Three proposed lower bounds for one electron and charges 3/4 and 1/2 at R = 0.8

In atomic units and in the continuum, h = −∇²/2 − 3/(4r₁) − 1/(2r₂), with the centres fixed 0.8 apart. E is its lowest level.
Test these claims.
(a) exp(−3r₁/4 − r₂/2) has the local energy −13/32 − (3/8)·cos θ, with θ the angle at the electron. Where r₁ = r₂ = 0.8, θ = 60°, and the electron is mostly closer, so E ≥ −13/32 − 3/16.
(b) By Teller's theorem the total energy, with the repulsion (3/8)/0.8, is at least that of the separated parts, so E ≥ −9/32 − (3/8)/0.8.
(c) The first atom has at least −9/32, and by Newton's theorem its cloud feels at most (1/2)/0.8 from the other centre, so E ≥ −9/32 − (1/2)/0.8.

Final and intermediate bounds are rounded outwards (lower ones down, upper ones up) unless marked otherwise, with their coefficients and those of P rounded in the safe direction. The gap comes from the printed bounds.

1. A bound that holds. Put ξ = (r₁ + r₂)/0.8, η = (r₂ − r₁)/0.8, x = (1 − η)/2 and ψ = (ξ + c)^σ·e^(βη − pξ)P(x), with σ = 1/(2p) − 1. Then hψ/ψ + 2p²/0.8² = (GP/P − f)/(2r₁r₂), where y = 1/(ξ + c),
f = σ[2pc + σ + 1 − 2(p(c² − 1) + cσ)y + (σ − 1)(c² − 1)y²] and GP = x(1 − x)(4(p² − β²)P + 4βP′ − P″) + (1 − 2x)((2β − 0.2)P − P′).
By Barta's inequality, P > 0 and GP ≥ P·max f prove that h is at least −2p²/R², with R the distance between the centres. P comes from the power series, and a polynomial is nonnegative on [0, 1] if its coefficients' running sums are.
At p = 0.469, σ = 1/0.938 − 1 ≈ 0.066098, and c = 0.95 gives f ≤ 0.1294 − 0.0022y + 0.0061y² ≤ 0.1299 for 0 < y ≤ 1/1.95.
With β = 0.1, P = 1 − 0.13x + 0.136x² has GP − 0.1299P = 0.0001 + 0.000731x + 0.01010988x² + 0.114598504x³ − 0.114218784x⁴, with running sums 0.0001, 0.000831, 0.01094088, 0.125539384, 0.0113206.
So E ≥ −2·0.469²/0.8² ≥ −0.6874.

2. A trial state. Take e^(−0.45ξ)Y with Y = 1 + 0.1η + 0.04η². The volume element is (ξ² − η²)dξ dη. So for charges Z₁ and Z₂ and a decay rate w in ξ, ⟨h⟩ = 2⟨w²(ξ² − 1) + (1 − η²)Y′²/Y² − R(Z₁ + Z₂)ξ − R(Z₁ − Z₂)η⟩/(R²⟨ξ² − η²⟩), with separate averages over ξ and η. The weight e^(−0.9ξ) on ξ > 1 gives ⟨ξ⟩ = 19/9 and ⟨ξ²⟩ = 461/81. Also
Y² = 1 + 0.2η + 0.09η² + 0.008η³ + 0.0016η⁴ and (1 − η²)Y′² = 0.01 + 0.016η − 0.0036η² − 0.016η³ − 0.0064η⁴.
The weight Y² has mean 1.03032 on |η| < 1, and gives ⟨η⟩ = 2560/38637, ⟨η²⟩ ≈ 0.34122 and ⟨(1 − η²)Y′²/Y²⟩ = 94/12879. So
⟨h⟩ ≈ 2(0.45²·4.6914 + 0.0072987 − 2.1111 − 0.2·0.066258)/(0.8²(5.6914 − 0.34122)), and ⟨h⟩ ≤ −0.6816.

3. The claims.
(a) comes to −0.5938 (rounded down), and is false: the trial state lies at least 0.0878 below it. Barta's bound needs the least local energy anywhere, however unlikely the place. On the axis beyond either centre θ = 0, which gives −25/32.
(b) comes to −0.75. That's true, as E ≥ −0.6874, but the argument fails. Teller's theorem is about the Thomas–Fermi functional, not the Schrödinger equation.
(c) comes to −0.9062 (rounded up). That's true, as E ≥ −0.6874, but the argument fails. Newton's theorem needs a spherical cloud, and the electron can move towards the other centre.

Result: −0.6874 ≤ E ≤ −0.6816. The gap is 0.85% of the trial state's total binding, 0.6816.